Magnetization steps of spins 1/2 and 1 on a sawtooth ring of 6 triangles

Sites 1, 3, 5, 7, 9, 11 have spin s = 1; sites 2, 4, 6, 8, 10, 12 have spin s = 1/2. H = Σ J Sᵢ·Sⱼ over 18 bonds:
J = 3 on 1–3, 1–11, 3–5, 5–7, 7–9, 9–11
J = 2 on 1–2, 1–12, 2–3, 3–4, 4–5, 5–6, 6–7, 7–8, 8–9, 9–10, 10–11, 11–12
Bound the lowest energy E(S) of each total spin. With M the total Sᶻ, which M are provably the ground state's in H − hM?

Bounds on E(S) are rounded outwards (lower ones down, upper ones up). Gaps, steps and percentages come from the printed numbers.

The polarized state has E(9) = 12×1 + 6×3 = 30. A magnon Σ uᵢS⁻ᵢ lowers this by ε if εuᵢ = Σⱼ J sⱼ(uᵢ − uⱼ). Here Σⱼ J sⱼ is 8 on {1,3,5,7,9,11} and 4 on {2,4,6,8,10,12}, which leads to ε(ε − 2)²(ε − 4)(ε − 6)(ε − 7)²(ε − 14)(ε² − 15ε + 42)² = 0. The largest ε is 14. With each spin split into 2s spins 1/2, magnons are bosons whose hard cores and SᶻSᶻ repulsion (J > 0) only raise the energy, so E(9 − k) ≥ 30 − 14k, and ε is the saturation field. A mode with this ε has u = 1 on {1,5,9} and −1 on {3,7,11}, and 0 elsewhere.

For S = 4, split H − 6M into solvable pieces, whose minima add up to a lower bound. S(A) sums the spins on the sites A, and a ⊗ b → c gives the sizes of two spins and of their sum. M′ is a piece's own M:
  0.5 S₁·S(3,11) is least at 1 ⊗ 2 → 1: 0.5×(−3) = −1.5; likewise S₃·S(1,5), S₅·S(3,7), S₇·S(5,9), S₉·S(7,11) and S₁₁·S(1,9)
  S(1,2,3)² − 3M′ is least at spin 1/2: 0.75 − 3×(1/2) = −0.75; likewise S(1,11,12)², S(3,4,5)², S(5,6,7)², S(7,8,9)² and S(9,10,11)²
Bonds in several pieces get their full J: 2 + 2×0.5 = 3 on 1–3 (and bonds equivalent by symmetry). The pieces' fields total 2×3 = 6 on 1, 3, 5, 7, 9, 11; 3 on 2, 4, 6, 8, 10, 12. The field missing on single spins costs at most 6×3×(1/2) = 9. Subtract the squares' s(s+1) terms, 28.5. The sum is −6×1.5 − 6×0.75 − 9 − 28.5 = −51, so at M = S, E(S) ≥ −51 + 6S.

A moment bound minimizes ⟨H⟩ requiring only ⟨O†O⟩ ≥ 0 for spin polynomials O of a given degree (at degree 3, scalars and vectors on connected sites), and that S² acts as S(S+1) in the moments used. From degree 2 it also uses two facts about a sector's lowest state: ⟨[H, Sᵢ·Sⱼ×Sₖ]⟩ = 0, and ⟨[O, [H, O]]⟩ ≥ 0 for O = Σ c Sᵢ·Sⱼ. At S = 4 the sizes are 9 (<0.1 s), 187 (0.2 s) and 648 (0.8 s) moments. Certified bounds on E(S), with the pieces retuned for each S:
S | multiplets | magnons ≥ | pieces ≥ | degree 1 ≥ | degree 2 ≥ | degree 3 ≥ | trial ≤
8 | 11 | 16.000 | 16.000 | −13.788 | 15.487 | 15.999 | 16.000
7 | 60 | 2.000 | 2.000 | −22.846 | 2.983 | 3.446 | 3.492
6 | 214 | −12.000 | −12.000 | −29.900 | −7.515 | −7.122 | −6.969
5 | 554 | −26.000 | −20.000 | −34.948 | −15.989 | −15.671 | −15.520
4 | 1092 | −40.000 | −27.000 | −37.984 | −22.426 | −22.136 | −21.963
3 | 1667 | −54.000 | −33.000 | −39.001 | −26.784 | −26.523 | −26.408
2 | 1945 | −68.000 | −33.000 | −39.001 | −28.156 | −27.518 | −27.000
1 | 1608 | −82.000 | −33.000 | −39.001 | −28.454 | −27.770 | −27.373
0 | 628 | −96.000 | −33.000 | −39.001 | −28.413 | −27.811 | −27.429

Relative to the spectrum's width, about 30 + 27.429 = 57.429, the worst gaps to the trial energies are 119% for magnons (at S = 0), 11% for pieces (at S = 3), 52% for degree 1 (at S = 8), 2.0% for degree 2 (at S = 2) and 0.90% for degree 3 (at S = 2).

M = S is lowest wherever its trial energy − hS is below the lower bound − hS′ of every other spin S′. That proves these steps below saturation:
  M = 3 between h = −26.408 + 27.518 = 1.11 and −22.136 + 26.408 = 4.272
  M = 4 between h = −21.963 + 26.523 = 4.56 and −15.671 + 21.963 = 6.292
  M = 5 between h = −15.52 + 22.136 = 6.616 and −7.122 + 15.52 = 8.398
  M = 6 between h = −6.969 + 15.671 = 8.702 and 3.446 + 6.969 = 10.415
  M = 7 between h = 3.492 + 7.122 = 10.614 and 16 − 3.492 = 12.508
  M = 8 between h = 16 − 3.446 = 12.554 and 30 − 16 = 14
The widest of these, at 1/3 of the full M, spans 23% of the saturation field. The table leaves M = 0, 1 and 2 undecided.